An exotic atom with one K⁻, three π⁻ and one μ⁻ around a charge 8

One K⁻, three π⁻ and one μ⁻, with masses rounded to 14/3, 4/3 and 1, move in the continuum around a fixed point charge, with Coulomb forces alone: H = Σ (pᵢ²/(2mᵢ) − 8/rᵢ) + Σ 1/rᵢⱼ. The π⁻ are bosons. Bound the lowest energy E.

Final and intermediate bounds are rounded outwards (lower ones down, upper ones up). Gaps come from the printed bounds.

1. No repulsion. The 1s orbitals have exponents 112/3, 32/3 and 8 and energies −448/3, −128/3 and −32, so E ≥ −448/3 − 3·(128/3) − 32 = −928/3 ≥ −309.34.

2. Pair projections. By Cauchy–Schwarz, 1/rᵢⱼ is at least 1/⟨rᵢⱼ⟩ times the projector on both being in 1s. For 1s exponents a and b, ⟨r⟩ = 3/(2a) + 3/(2b) − (3a² + 7ab + 3b²)/(2(a + b)³). With lengths in units of 1/8:
K⁻π⁻: ⟨r⟩ = 3/(28/3) + 3/(8/3) − (3·(14/3)² + 7·(14/3)·(4/3) + 3·(4/3)²)/(2·6³) ≤ 1.183, and 8/1.183 ≥ 6.762
K⁻μ⁻: ⟨r⟩ = 3/(28/3) + 3/2 − (3·(14/3)² + 7·(14/3) + 3·1²)/(2·(17/3)³) ≤ 1.544, and 8/1.544 ≥ 5.181
π⁻π⁻: ⟨r⟩ = 35/(16·(4/3)) ≤ 1.641, and 8/1.641 ≥ 4.875
π⁻μ⁻: ⟨r⟩ = 3/(8/3) + 3/2 − (3·(4/3)² + 7·(4/3) + 3·1²)/(2·(7/3)³) ≤ 1.930, and 8/1.930 ≥ 4.145
Leaving 1s costs at least 112 for K⁻, 32 for π⁻ and 24 for μ⁻. The projectors commute, so it's enough to list the extra energy by how many of each species stay in 1s:
(1, 3, 1): 3·6.762 + 5.181 + 3·4.875 + 3·4.145 = 52.527
(1, 3, 0): 24 + 3·6.762 + 3·4.875 = 58.911
(1, 2, 1): 32 + 2·6.762 + 5.181 + 4.875 + 2·4.145 = 63.87
(0, 3, 1): 112 + 3·4.875 + 3·4.145 = 139.06
In all other cases the excitations alone cost more than the first row. The least is at (1, 3, 1), so E ≥ −928/3 + 52.527 ≥ −256.81.

3. A trial state. The orbital e^(−ar) has ⟨p²⟩ = a² and ⟨1/r⟩ = a, and repels e^(−br) by ab(a² + 3ab + b²)/(a + b)³. Use e^(−37r) for K⁻, e^(−8.5r) for π⁻ and e^(−6r) for μ⁻.
K⁻: 37²/(28/3) − 8·37 ≤ −149.32
π⁻: 8.5²/(8/3) − 8·8.5 ≤ −40.90
μ⁻: 6²/2 − 8·6 = −30
K⁻π⁻: ⟨1/r⟩ = 37·8.5·(37² + 3·37·8.5 + 8.5²)/45.5³ ≤ 7.963
K⁻μ⁻: ⟨1/r⟩ = 37·6·(37² + 3·37·6 + 6²)/43³ ≤ 5.783
π⁻π⁻: ⟨1/r⟩ = 5·8.5/8 ≤ 5.313
π⁻μ⁻: ⟨1/r⟩ = 8.5·6·(8.5² + 3·8.5·6 + 6²)/14.5³ ≤ 4.371
E ≤ −149.32 − 3·40.90 − 30 + 3·7.963 + 5.783 + 3·5.313 + 3·4.371 ≤ −243.29.

Result: −256.81 ≤ E ≤ −243.29. The gap is 20.5% of the trial energy's rise above step 1, 66.05. The trial orbitals correspond to charges of about 7.93 for K⁻, 6.38 for π⁻ and 6.00 for μ⁻.

Second case. One K⁻, three π⁻ and one μ⁻, with masses rounded to 14/3, 4/3 and 1, move in the continuum around a fixed point charge, with Coulomb forces alone: H = Σ (pᵢ²/(2mᵢ) − 10/rᵢ) + Σ 1/rᵢⱼ.

1. No repulsion. The 1s orbitals have exponents 140/3, 40/3 and 10 and energies −700/3, −200/3 and −50, so E ≥ −700/3 − 3·(200/3) − 50 = −1450/3 ≥ −483.4.

2. Pair projections. With lengths in units of 1/10:
K⁻π⁻: ⟨r⟩ = 3/(28/3) + 3/(8/3) − (3·(14/3)² + 7·(14/3)·(4/3) + 3·(4/3)²)/(2·6³) ≤ 1.183, and 10/1.183 ≥ 8.45
K⁻μ⁻: ⟨r⟩ = 3/(28/3) + 3/2 − (3·(14/3)² + 7·(14/3) + 3·1²)/(2·(17/3)³) ≤ 1.544, and 10/1.544 ≥ 6.47
π⁻π⁻: ⟨r⟩ = 35/(16·(4/3)) ≤ 1.641, and 10/1.641 ≥ 6.09
π⁻μ⁻: ⟨r⟩ = 3/(8/3) + 3/2 − (3·(4/3)² + 7·(4/3) + 3·1²)/(2·(7/3)³) ≤ 1.930, and 10/1.930 ≥ 5.18
Leaving 1s costs at least 175 for K⁻, 50 for π⁻ and 37.5 for μ⁻.
(1, 3, 1): 3·8.45 + 6.47 + 3·6.09 + 3·5.18 = 65.63
(1, 3, 0): 37.5 + 3·8.45 + 3·6.09 = 81.12
(1, 2, 1): 50 + 2·8.45 + 6.47 + 6.09 + 2·5.18 = 89.82
(0, 3, 1): 175 + 3·6.09 + 3·5.18 = 208.81
In all other cases the excitations alone cost more than the first row. The least is at (1, 3, 1), so E ≥ −1450/3 + 65.63 ≥ −417.8.

3. A trial state. Use e^(−46r) for K⁻, e^(−11r) for π⁻ and e^(−8r) for μ⁻.
K⁻: 46²/(28/3) − 10·46 ≤ −233.2
π⁻: 11²/(8/3) − 10·11 ≤ −64.6
μ⁻: 8²/2 − 10·8 = −48
K⁻π⁻: ⟨1/r⟩ = 46·11·(46² + 3·46·11 + 11²)/57³ ≤ 10.26
K⁻μ⁻: ⟨1/r⟩ = 46·8·(46² + 3·46·8 + 8²)/54³ ≤ 7.68
π⁻π⁻: ⟨1/r⟩ = 5·11/8 ≤ 6.88
π⁻μ⁻: ⟨1/r⟩ = 11·8·(11² + 3·11·8 + 8²)/19³ ≤ 5.77
E ≤ −233.2 − 3·64.6 − 48 + 3·10.26 + 7.68 + 3·6.88 + 3·5.77 ≤ −398.5.

Result: −417.8 ≤ E ≤ −398.5. The gap is 22.7% of the trial energy's rise above step 1, 84.9. The trial orbitals correspond to charges of about 9.86 for K⁻, 8.25 for π⁻ and 8.00 for μ⁻.

Third case. One K⁻, three π⁻ and one μ⁻, with masses rounded to 14/3, 4/3 and 1, move in the continuum around a fixed point charge, with Coulomb forces alone: H = Σ (pᵢ²/(2mᵢ) − 12/rᵢ) + Σ 1/rᵢⱼ.

1. No repulsion. The 1s orbitals have exponents 56, 16 and 12 and energies −336, −96 and −72, so E ≥ −336 − 3·96 − 72 = −696.

2. Pair projections. With lengths in units of 1/12:
K⁻π⁻: ⟨r⟩ = 3/(28/3) + 3/(8/3) − (3·(14/3)² + 7·(14/3)·(4/3) + 3·(4/3)²)/(2·6³) ≤ 1.183, and 12/1.183 ≥ 10.14
K⁻μ⁻: ⟨r⟩ = 3/(28/3) + 3/2 − (3·(14/3)² + 7·(14/3) + 3·1²)/(2·(17/3)³) ≤ 1.544, and 12/1.544 ≥ 7.77
π⁻π⁻: ⟨r⟩ = 35/(16·(4/3)) ≤ 1.641, and 12/1.641 ≥ 7.31
π⁻μ⁻: ⟨r⟩ = 3/(8/3) + 3/2 − (3·(4/3)² + 7·(4/3) + 3·1²)/(2·(7/3)³) ≤ 1.930, and 12/1.930 ≥ 6.21
Leaving 1s costs at least 252 for K⁻, 72 for π⁻ and 54 for μ⁻.
(1, 3, 1): 3·10.14 + 7.77 + 3·7.31 + 3·6.21 = 78.75
(1, 3, 0): 54 + 3·10.14 + 3·7.31 = 106.35
(1, 2, 1): 72 + 2·10.14 + 7.77 + 7.31 + 2·6.21 = 119.78
(0, 3, 1): 252 + 3·7.31 + 3·6.21 = 292.56
In all other cases the excitations alone cost more than the first row. The least is at (1, 3, 1), so E ≥ −696 + 78.75 = −2469/4 ≥ −617.3.

3. A trial state. Use e^(−56r) for K⁻, e^(−14r) for π⁻ and e^(−10r) for μ⁻.
K⁻: 56²/(28/3) − 12·56 = −336
π⁻: 14²/(8/3) − 12·14 = −94.5
μ⁻: 10²/2 − 12·10 = −70
K⁻π⁻: ⟨1/r⟩ = 56·14·(56² + 3·56·14 + 14²)/70³ ≤ 13.00
K⁻μ⁻: ⟨1/r⟩ = 56·10·(56² + 3·56·10 + 10²)/66³ ≤ 9.58
π⁻π⁻: ⟨1/r⟩ = 5·14/8 = 8.75
π⁻μ⁻: ⟨1/r⟩ = 14·10·(14² + 3·14·10 + 10²)/24³ ≤ 7.26
E ≤ −336 − 3·94.5 − 70 + 3·13.00 + 9.58 + 3·8.75 + 3·7.26 ≤ −592.8.

Result: −617.3 ≤ E ≤ −592.8. The gap is 23.7% of the trial energy's rise above step 1, 103.2. The trial orbitals correspond to charges of about 12.0 for K⁻, 10.5 for π⁻ and 10.0 for μ⁻.